Choosing moments to bound the energy of a C₁₂H₁₂ hydrocarbon with one pentagon in the Hubbard model

The molecule is C₁₂H₁₂, with the SMILES C=CC1=C(C=C)C(=C)C(=C)C1=C. Its 12 carbons, numbered in that order, have one π orbital each, and the 12 bonds are 1–2–3–4–5–6, 7–8, 9–10, 11–12, 3–11, 4–7, 7–9 and 9–11. The Hamiltonian is H = −t Σ hᵢⱼ + U Σ nᵢ↑nᵢ↓, where hᵢⱼ = Σσ (c†ᵢσ cⱼσ + h.c.) hops along a bond. Here t = 1 and U = 4, so energies are in units of t.

E₀ is the lowest energy of this finite lattice model with 12 π electrons. Which of 10 families of constraints raise a lower bound on it most cheaply?

Bounds are rounded outwards (lower ones down, upper ones up). Unless stated otherwise, gaps and percentages come from the printed numbers.

The Hückel levels are −2.443, −1.511, −1.481, −1, −0.646, −0.289, 0.311, 0.561, 1, 1.225, 2.104 and 2.170, so 12 free electrons close a shell below a gap of 0.600, at a total of −14.74. With the interaction, the best determinant found, which breaks spin symmetry with |n↑ − n↓| up to 0.88, gives E₀ ≤ −5.2123, and a Lanczos vector of spin 0 over 853,776 determinants gives E₀ ≤ −6.7448. Their difference, 1.5325, serves as the correlation energy.

A ground state makes the matrix ⟨A†B⟩ positive semidefinite for A, B in any list of operators, and has ⟨A†(Σnᵢ − 12)⟩ = 0, so the least ⟨H⟩ under these conditions is a lower bound. The first list has 1, cᵢσ, nᵢ, nᵢ↑nᵢ↓, cᵢ↑cᵢ↓, the spins Sᵢ and their adjoints. Averaging over spin rotations and the symmetry (1↔6, 2↔5, 3↔4, 7↔11, 8↔12) leaves 261 unknown moments, and the bound is −14.7411. No state has the optimal moments found. They make atom 9 empty, single and double with probabilities p₀ = 0.000, p₁ = 1.000 and p₂ = 0.000, for which Cauchy–Schwarz limits √(⟨h₇₉⟩² + ⟨h₉,₁₀⟩² + ⟨h₉,₁₁⟩²) to √(8p₁)(√p₀ + √p₂) = 0.00, yet they have √(0.752² + 1.682² + 0.752²) = 1.99.

At atom 3 the equations of motion are
  [c₃↑, H] = −c₂↑ − c₄↑ − c₁₁↑ + 4n₃↓c₃↑,
  [n₃↓c₃↑, H] = 4n₃↓c₃↑ − (n₃↓c₂↑ − S⁻₃c₂↓ + c†₂↓c₃↑c₃↓) − (n₃↓c₄↑ − S⁻₃c₄↓ + c†₄↓c₃↑c₃↓) − (n₃↓c₁₁↑ − S⁻₃c₁₁↓ + c†₁₁↓c₃↑c₃↓).
They suggest some of these 10 candidates, each taken together with adjoints, spin-rotated images and i ↔ j:
- Hubbard operators: nᵢ↓cᵢ↑ on the 12 atoms
- bond hops: c†ᵢσ cⱼσ′ on the 12 bonds
- bond pairs: cᵢσ cⱼσ′ on the 12 bonds
- spin-dressed electrons: Sᶻᵢcⱼ↑ + S⁻ᵢcⱼ↓ on the 12 bonds
- pair-dressed holes: c†ⱼ↓cᵢ↑cᵢ↓ on the 12 bonds
- assisted hops: Σσ (nᵢ,−σ − ½)c†ᵢσ cⱼσ on the 12 bonds
- distant pair dressings: c†ₖ↓cᵢ↑cᵢ↓ on the 17 pairs i, k two bonds apart
- two-site density matrices: ρ ⪰ 0 on the 12 bonds
- three-site density matrices: ρ ⪰ 0 on the 17 connected triples
- stationarity conditions: ⟨[H, A†B]⟩ = 0, true of any eigenstate, for A and B of the form cᵢ↑ or nᵢ↓cᵢ↑

Each round tries every candidate left. The table gives the share of the remaining gap that it closes, and in brackets the moments that it adds. Of those that close at least 2% and a third of the round's largest share, the best per added moment is kept. A row ends when its family is kept. We stop after six rounds. Figures for sets whose bounds aren't printed use unrounded values.

candidate | round 1 | round 2 | round 3 | round 4 | round 5 | round 6
Hubbard operators | 87% (103) | 77% (83)
bond hops | 83% (329) | 73% (316) | 11% (316) | 18% (290) | 1% (238) | 1% (238)
bond pairs | 57% (145) | 36% (132) | 0% (132) | 0% (123) | 5% (97) | 5% (97)
spin-dressed electrons | 0% (269) | 43% (249) | 57% (369)
pair-dressed holes | 56% (254) | 24% (241) | 10% (361) | 8% (565) | 14% (470) | 13% (470)
assisted hops | 52% (560) | 33% (540) | 0% (531) | <0.1% (531) | 0.3% (376) | 1% (376)
distant pair dressings | 0.1% (427) | 9% (427) | 2% (580) | 1% (876) | 3% (825) | 3% (825)
two-site density matrices | 43% (20)
three-site density matrices | 75% (632) | 55% (612) | 18% (586) | 35% (491)
stationarity conditions | 0% (129) | 0.4% (123) | 1% (94) | 1% (94) | 6% (75)

round | added | moments | largest block | seconds for the kept set | E₀ ≥ | gap/correlation energy
1 | two-site density matrices | 281 | 14 | 0.2 | −11.2762 | 296%
2 | Hubbard operators | 364 | 14 | 0.2 | −7.7934 | 68%
3 | spin-dressed electrons | 733 | 27 | 1.0 | −7.1966 | 29%
4 | three-site density matrices | 1224 | 27 | 2.9 | −7.0390 | 19%
5 | stationarity conditions | 1299 | 27 | 3.0 | −7.0223 | 18%
6 | bond pairs | 1396 | 27 | 3.2 | −7.0072 | 17%

The spin-dressed electrons work together with the two-site density matrices: they raise the bound by under 0.001 in round 1, but by 1.967 in round 2. Once the Hubbard operators are in, the gain from bond hops falls from 3.297 to 0.113. Leaving one family out of the final set multiplies its gap by 1.00 (two-site density matrices), 1.36 (Hubbard operators), 2.3 (spin-dressed electrons), 1.71 (three-site density matrices), 1.07 (stationarity conditions) and 1.06 (bond pairs).

Here are some uncertified moments of the optima found, beside the symmetry-averaged trial state's. Some spin correlations are left out.

moment | round 1 | round 2 | round 6 | trial state
⟨n₁⟩ | 1.000 | 1.001 | 1.000 | 1.000
⟨n₂⟩ | 1.000 | 0.997 | 1.000 | 1.000
⟨n₃⟩ | 1.000 | 1.002 | 1.004 | 1.004
⟨n₇⟩ | 1.002 | 1.000 | 1.000 | 1.000
⟨n₈⟩ | 0.998 | 1.000 | 0.997 | 0.997
⟨n₉⟩ | 1.001 | 1.000 | 1.000 | 1.001
⟨n₁₀⟩ | 0.999 | 1.000 | 0.996 | 0.998
⟨n₁↑n₁↓⟩ | 0.055 | 0.060 | 0.071 | 0.073
⟨n₂↑n₂↓⟩ | 0.055 | 0.094 | 0.098 | 0.100
⟨n₃↑n₃↓⟩ | 0.055 | 0.101 | 0.116 | 0.121
⟨n₇↑n₇↓⟩ | 0.050 | 0.110 | 0.116 | 0.117
⟨n₈↑n₈↓⟩ | 0.048 | 0.052 | 0.065 | 0.072
⟨n₉↑n₉↓⟩ | 0.049 | 0.108 | 0.114 | 0.116
⟨n₁₀↑n₁₀↓⟩ | 0.048 | 0.053 | 0.067 | 0.074
⟨h₁₂⟩ | 1.254 | 1.236 | 1.268 | 1.294
⟨h₂₃⟩ | 1.247 | 0.912 | 0.741 | 0.714
⟨h₃₄⟩ | 0.972 | 0.875 | 1.048 | 1.064
⟨h₃,₁₁⟩ | 1.036 | 0.823 | 0.751 | 0.663
⟨h₇₈⟩ | 1.193 | 1.125 | 1.162 | 1.237
⟨h₇₉⟩ | 1.081 | 0.789 | 0.678 | 0.613
⟨h₉,₁₀⟩ | 1.185 | 1.138 | 1.206 | 1.263
⟨S₁·S₂⟩ | – | – | −0.524 | −0.536
⟨S₂·S₃⟩ | – | – | −0.198 | −0.166
⟨S₃·S₄⟩ | – | – | −0.342 | −0.345
⟨S₃·S₁₁⟩ | – | – | −0.179 | −0.133
⟨S₇·S₈⟩ | – | – | −0.452 | −0.483
⟨S₇·S₉⟩ | – | – | −0.141 | −0.112

With the multipliers checked in interval arithmetic, the families kept give −7.0072 ≤ E₀ ≤ −6.7448. For other values of U, here is the bracket with the first list and Hubbard operators, and the share of it that one more family closes.

U | 1 | 2 | 8 | 16
E₀ ≤ | −12.012 | −9.804 | −3.863 | −2.012
E₀ ≥ | −12.194 | −10.333 | −5.049 | −2.843
bond hops | 0% | 1% | 4% | 2%
bond pairs | 0% | 0% | 0% | 0%
spin-dressed electrons | 57% | 57% | 60% | 66%
pair-dressed holes | 15% | 11% | 5% | 2%
assisted hops | 0% | 0% | 0% | 0%
distant pair dressings | 11% | 6% | 1% | 0.1%
two-site density matrices | 0% | 0% | 0% | 0%
three-site density matrices | 10% | 15% | 22% | 26%
stationarity conditions | 0% | 0% | 0% | 0%